Weighted Anderson clusters for the spin-½ Heisenberg J₁–J₂ chain with four-spin exchange

Each site n ∈ ℤ has a spin Sₙ of length ½ (ħ = 1), and

H = Σₙ [Sₙ·Sₙ₊₁ + 0.5 Sₙ·Sₙ₊₂ + 2 (Sₙ·Sₙ₊₁)(Sₙ₊₂·Sₙ₊₃)].

Bound the ground-state energy per site, e, by sharing each coupling among its copies in a finite cluster, equally and then optimally.

Gaps come from the printed, rounded bounds.

If the translates of K add up to H, then e is at least K's lowest level. All bounds are verified and rounded outwards. On S₁…S₄, equal shares give

K = (1/3) (S₁·S₂ + S₂·S₃ + S₃·S₄) + (1/4) (S₁·S₃ + S₂·S₄) + 2 (S₁·S₂)(S₃·S₄).

For total spin 1, with S₁ + S₂ and S₁ + S₂ + S₃ of lengths (0, ½), (1, ½) or (1, 3/2), the matrix is [[−13/24, √3/24, √6/24], [√3/24, −17/72, 17√2/72], [√6/24, 17√2/72, −2/9]]. The sectors of K begin at (3 − √21)/12 ≈ −0.132 for total spin 0 (2 multiplets), −7/12 for 1 (3) and 0.5 for 2 (1). So e ≥ −7/12.

The lowest multiplet has ⟨S₁·S₂⟩ = −0.25, ⟨S₂·S₃⟩ = 0.25 and ⟨S₃·S₄⟩ = −0.25. To first order, moving part of a positive coupling to a copy with a higher mean raises the level. Optimizing and rounding gives

K = 0.31 S₁·S₂ + 0.38 S₂·S₃ + 0.31 S₃·S₄ + 0.25 S₁·S₃ + 0.25 S₂·S₄ + 2 (S₁·S₂)(S₃·S₄).

For total spin 1, with S₁ + S₂ and S₁ + S₂ + S₃ of lengths (0, ½), (1, ½) or (1, 3/2), the matrix is [[−53/100, 4√3/75, √6/24], [4√3/75, −79/300, 137√2/600], [√6/24, 137√2/600, −31/150]]. The sectors of K begin at (25 − 2√427)/100 ≈ −0.163 for total spin 0, −0.56 for 1 and 0.5 for 2. So e ≥ −0.56.

Matrix-product states of bond dimension χ give e ≤ −0.379 (χ = 2), −0.404 (χ = 4), −0.414 (χ = 8), −0.415 (χ = 16) and −0.416 (χ = 32 to 48). The table has each cluster's lower bound with equal shares, that level's total spin, and the bound with optimized shares. A gap is the distance to −0.416 as a fraction of |e| ≈ 0.416.

cluster | states | equal shares | total spin | gap | optimized | gap | time
S₁…S₄ | 16 | −7/12 | 1 | 40% | −0.560 | 35% | 0.01 s
S₁…S₅ | 32 | −0.637 | ½ | 53% | −0.516 | 24% | 0.01 s
S₁…S₆ | 64 | −0.581 | 1 | 40% | −0.501 | 20% | 0.02 s
S₁…S₇ | 128 | −0.524 | 3/2 | 26% | −0.476 | 14% | 0.03 s
S₁…S₈ | 256 | −0.495 | 0 | 19% | −0.462 | 11% | 0.2 s
S₁…S₉ | 512 | −0.509 | 3/2 | 22% | −0.448 | 7.7% | 0.5 s
S₁…S₁₀ | 1024 | −0.494 | 2 | 19% | −0.440 | 5.8% | 1 s
S₁…S₁₁ | 2048 | −0.469 | 5/2 | 13% | −0.438 | 5.3% | 5 s
S₁…S₁₂ | 4096 | −0.471 | 2 | 13% | −0.434 | 4.3% | 6 s
S₁…S₁₃ | 8192 | −0.478 | 5/2 | 15% | −0.432 (unconverged) | 3.8% | 11 s
S₁…S₁₄ | 16384 | −0.467 | 3 | 12% | −0.441 (unconverged) | 6.0% | 21 s

So −0.432 ≤ e ≤ −0.416. The lower bound comes from the row S₁…S₁₃, by a separate certificate that is not printed. Optimized, S₁…S₈ already beats the −0.467 of 14 spins with equal shares. On S₁…S₁₁ optimizing gains 0.031. With the rest kept equal, reweighting Sₙ·Sₙ₊₁ alone recovers 83% of the unrounded gain; Sₙ·Sₙ₊₂ alone, 26%; (Sₙ·Sₙ₊₁)(Sₙ₊₂·Sₙ₊₃) alone, 9% (separate gains need not add up).

On S₁…S₁₂, the rounded shares below, listed from left to right, prove e ≥ −0.438. This cluster's −0.434 in the table above uses the shares before rounding. At the optimum, some state of the lowest level gives all copies of a term one mean. The means are uncertified.

term | copies' means at equal shares | new shares | common mean at the optimum | trial state
Sₙ·Sₙ₊₁ | −0.61, 0.13, 0.11, −0.54, −0.23, 0.19, −0.23, −0.54, 0.11, 0.13, −0.61 | 0.01, 0.04, 0.07, 0.13, 0.16, 0.18, 0.16, 0.13, 0.07, 0.04, 0.01 | −0.176 | −0.173
Sₙ·Sₙ₊₂ | −0.23, −0.08, −0.13, 0.09, −0.13, −0.13, 0.09, −0.13, −0.08, −0.23 | 0.02, 0.05, 0.04, 0.06, 0.08, 0.08, 0.06, 0.04, 0.05, 0.02 | −0.023 | −0.018
(Sₙ·Sₙ₊₁)(Sₙ₊₂·Sₙ₊₃) | −0.13, −0.14, −0.09, −0.13, −0.06, −0.13, −0.09, −0.14, −0.13 | 0.14, 0.18, 0.22, 0.29, 0.34, 0.29, 0.22, 0.18, 0.14 | −0.123 | −0.117

Periodic rings have the uncertified energies per site −0.4215 for 14 sites (inside [−0.432, −0.416]), −0.4184 for 15 (inside) and −0.4063 for 16 (above).

With coupling J on (Sₙ·Sₙ₊₁)(Sₙ₊₂·Sₙ₊₃), the cluster S₁…S₄ has these rounded best shares. The upper bounds use χ ≤ 16.

J | equal-share bound | shares of Sₙ·Sₙ₊₁ | Sₙ·Sₙ₊₂ | e ≥ | e ≤
0.5 | −0.312 | 0.338, 0.324, 0.338 | 0.25, 0.25 | −0.307 | −0.276
1 | −19/48 | 0.325, 0.35, 0.325 | 0.25, 0.25 | −0.389 | −0.307
3 | −37/48 | 0.3, 0.4, 0.3 | 0.25, 0.25 | −0.7375 | −0.536
4 | −23/24 | 0.29, 0.42, 0.29 | 0.25, 0.25 | −0.916 | −0.661